Spectral gap of a quantum tree with 14 vertices and 13 wires

The wires are AC, AK, BD, BE, EH, HI, HM, IJ, IN of length 1; AB, DG, DL, EF of length 2. The Hamiltonian is −d²/dx², with ψ continuous and outgoing slopes that add up to zero at each vertex, so λ₁ = 0. Bound the gap λ₂. Which wire's length matters most?

Bounds are rounded outwards (lower ones down, upper ones up). Percentages and ratios come from the printed bounds.

Cutting any wire disconnects the graph, so rearrangement compares it only with an interval of the same length 17 (Nicaise): λ₂ ≥ π²/289 ≥ 0.0341.

From above, take ψ linear on each wire, with A = −7, B = −3, C = −8, D = −6, E = 3, F = 4, G = −7, H = 8, I = 11, J = 12, K = −8, L = −7, M = 9, N = 12.

wire | ℓ | ∫ψ′² | ∫ψ | ∫ψ²
AB | 2 | 8 | −10 | 158/3
AC | 1 | 1 | −15/2 | 169/3
AK | 1 | 1 | −15/2 | 169/3
BD | 1 | 9 | −9/2 | 21
BE | 1 | 36 | 0 | 3
DG | 2 | 1/2 | −13 | 254/3
DL | 2 | 1/2 | −13 | 254/3
EF | 2 | 1/2 | 7 | 74/3
EH | 1 | 25 | 11/2 | 97/3
HI | 1 | 9 | 19/2 | 91
HM | 1 | 1 | 17/2 | 217/3
IJ | 1 | 1 | 23/2 | 397/3
IN | 1 | 1 | 23/2 | 397/3
all | 17 | 187/2 | −2 | 2531/3

With its mean removed, λ₂ ≤ (187/2)/(2531/3 − (−2)²/17) = 9537/86030 ≤ 0.1109.

On all such functions, ∫ψ′² − 0.108∫ψ² has the diagonal (2.356, 2.356, 0.964, 1.82, 2.356, 0.428, 0.428, 2.892, 2.892, 0.964, 0.964, 0.428, 0.964, 0.964) and the off-diagonals −1.018 for ℓ = 1 and −0.536 for ℓ = 2. Of its pivots 2.36, 2.23, 0.500, 1.33, 1.69, 0.258, 0.175, 1.66, 2.27, 0.507, −0.307, 0.468, 0.423, 0.0059, one is negative, so these functions' gap exceeds 0.108. The rest of a general ψ vanishes at the vertices, adds its energy without a cross term, and costs at least π²/4. By Cauchy–Schwarz, 1/λ₂ ≤ 1/0.108 + 4/π², so λ₂ ≥ 0.1034. Dividing the wires into equal elements, the same two arguments give:

length | nodes | lower | upper | width/upper | time
1 | 18 | 0.1069 | 0.1081 | 1.1% | 1 ms
1/2 | 35 | 0.10708 | 0.10738 | 0.28% | 2 ms
1/4 | 69 | 0.107122 | 0.107196 | 0.069% | 3 ms
1/8 | 137 | 0.107132 | 0.107151 | 0.018% | 10 ms

On a wire of length ℓ, a solution of energy k² is fixed by its end values, which allows an exact count. The number of levels below k² is Σ⌊kℓ/π⌋ plus the number of negative Gaussian pivots of the vertex matrix with diagonal Σ cot kℓ and off-diagonals −1/sin kℓ.

Here every kℓ is below π, so only the pivots count.

k | pivots, A to N | count
0.32731 | 7.19, 6.82, 1.53, 4.06, 5.16, 0.780, 0.522, 5.00, 6.90, 1.54, −1.02, 1.40, 1.28, 7.6×10⁻⁵ | 1
0.32732 | 7.19, 6.82, 1.53, 4.06, 5.16, 0.780, 0.522, 5.00, 6.90, 1.54, −1.02, 1.39, 1.28, −4.8×10⁻⁵ | 2

The count alone gives 0.1071318 ≤ λ₂ ≤ 0.1071384, and its lower bound is 3.1 times the first one. The elements' best lower bound is sharper, so in all 0.107132 ≤ λ₂ ≤ 0.1071384.

Shortening a wire cannot lower λ₂. Here each in turn loses a length of 1/2.

wire | trial ψ at its vertices | new λ₂ ≥ | new λ₂ ≤ | change of midpoint
BE | −3, 3 | 0.13168 | 0.13169 | +23%
EH | 3, 8 | 0.12386 | 0.12387 | +16%
AB | −7, −3 | 0.11056 | 0.11057 | +3.2%
BD | −3, −6 | 0.11268 | 0.11269 | +5.2%
HI | 8, 11 | 0.11882 | 0.11883 | +11%
AC | −7, −8 | 0.10995 | 0.10996 | +2.6%
AK | −7, −8 | 0.10995 | 0.10996 | +2.6%
DG | −6, −7 | 0.11005 | 0.11006 | +2.7%
DL | −6, −7 | 0.11005 | 0.11006 | +2.7%
EF | 3, 4 | 0.10814 | 0.10815 | +0.94%
HM | 8, 9 | 0.11177 | 0.11178 | +4.3%
IJ | 11, 12 | 0.11614 | 0.11615 | +8.4%
IN | 11, 12 | 0.11614 | 0.11615 | +8.4%

Among these, the largest rise is 23%, for BE.